59 electrons with spin and two valleys in a two-dimensional parabolic dot

N = 59 electrons with spin and two valleys have H = Σ½(pᵢ² + rᵢ²) + ΣV(rᵢⱼ) on ℝ², in oscillator units, with V = 1/r for each of 1711 pair distances r. E is the ground-state energy.

Bounds are rounded outwards (lower ones down, upper ones up), and the constants in the tangent and Onsager bounds in the safe direction. Gaps come from the printed numbers.

Filling shells gives 4 × 1 + 8 × 2 + 12 × 3 + 16 × 4 + 19 × 5 = 215 for V = 0, of which 214 is internal. Keeping fractions x of the internal kinetic energy and y of the trap leaves 214√(xy).

Tangent: convexity in r² gives 1/r ≥ 3/(2 × 4.15) − r²/(2 × 4.15³). Over 1711 pairs that uses 59 × 1/4.15³ ≤ 0.82549 of the trap, so E ≥ 1 + 214√0.17451 + 2566.5/4.15, at least 708.83.

Pairs: give them 0.3 of the kinetic energy and 0.88 of the trap, as 0.6p²/59 + 0.88r²/118 + 1/r each. Its levels are certified to be at least 0.3842 if even and 0.3849 if odd, and the Young diagram [4¹⁴,3] allows the most even pairs, (1711 − 319)/2 = 696. So E ≥ 1 + 214√(0.7 × 0.12) + 696 × 0.3842 + 1015 × 0.3849 ≥ 721.09. Giving them everything, as Hall and Post do, yields 712.54.

Onsager: centre a countercharge 59 on the centre of mass, ρ = 0, with surface density ∝ √(5.45² − ρ²). In the plane its potential is at least 44.25π(1 − ρ²/59.405)/5.45, and its self-energy is 1044.3π/5.45. Spreading each electron on a sphere of radius 5.45/√177 costs at most √177/5.45. As field energy is positive, ΣV + 0.858764 × ½Σρᵢ² ≥ 1 × (902.9629 − 144.0265) up to rounding, so E ≥ 1 + 214√0.141236 + 758.9364, at least 840.36.

From above, average the C(20, 19) determinants of least quanta at internal frequency Ω. By relative quanta q, with 1/r in units of √(πΩ/2):
q | pairs | ⟨1/r⟩ | product
0 | 24711/128 | 1 | 193.055
1 | 12875/32 | 1/2 | 201.172
2 | 15741/64 | 1/2 | 122.977
3 | 5665/16 | 3/8 | 132.773
4 | 5415/32 | 3/8 | 63.457
5 | 6315/32 | 5/16 | 61.670
6 | 4767/64 | 5/16 | 23.276
7 | 245/4 | 35/128 | 16.748
8 | 1701/128 | 35/128 | 3.634
The sum is 818.762, so the energy is 1 + 107(Ω + 1/Ω) + 1026.166√Ω, and Ω = 0.33 gives E ≤ 950.04.

Relative to the shift 950.04 − 215, the gaps are 33% for the tangent, 31% for pairs and 15% for Onsager, so 840.36 ≤ E ≤ 950.04.

For other N:
N | free | tangent point | tangent bound | radius | Onsager | Ω | upper
29 | 76 | 3.35 | 218.65 | 4.4 | 243.09 | 0.37 | 289.79
58 | 210 | 4.15 | 689.21 | 5.4 | 815.98 | 0.33 | 923.44
60 | 220 | 4.2 | 728.64 | 5.45 | 865.07 | 0.32 | 976.94
118 | 608 | 5.2 | 2235.64 | 6.75 | 2776.36 | 0.29 | 3027.82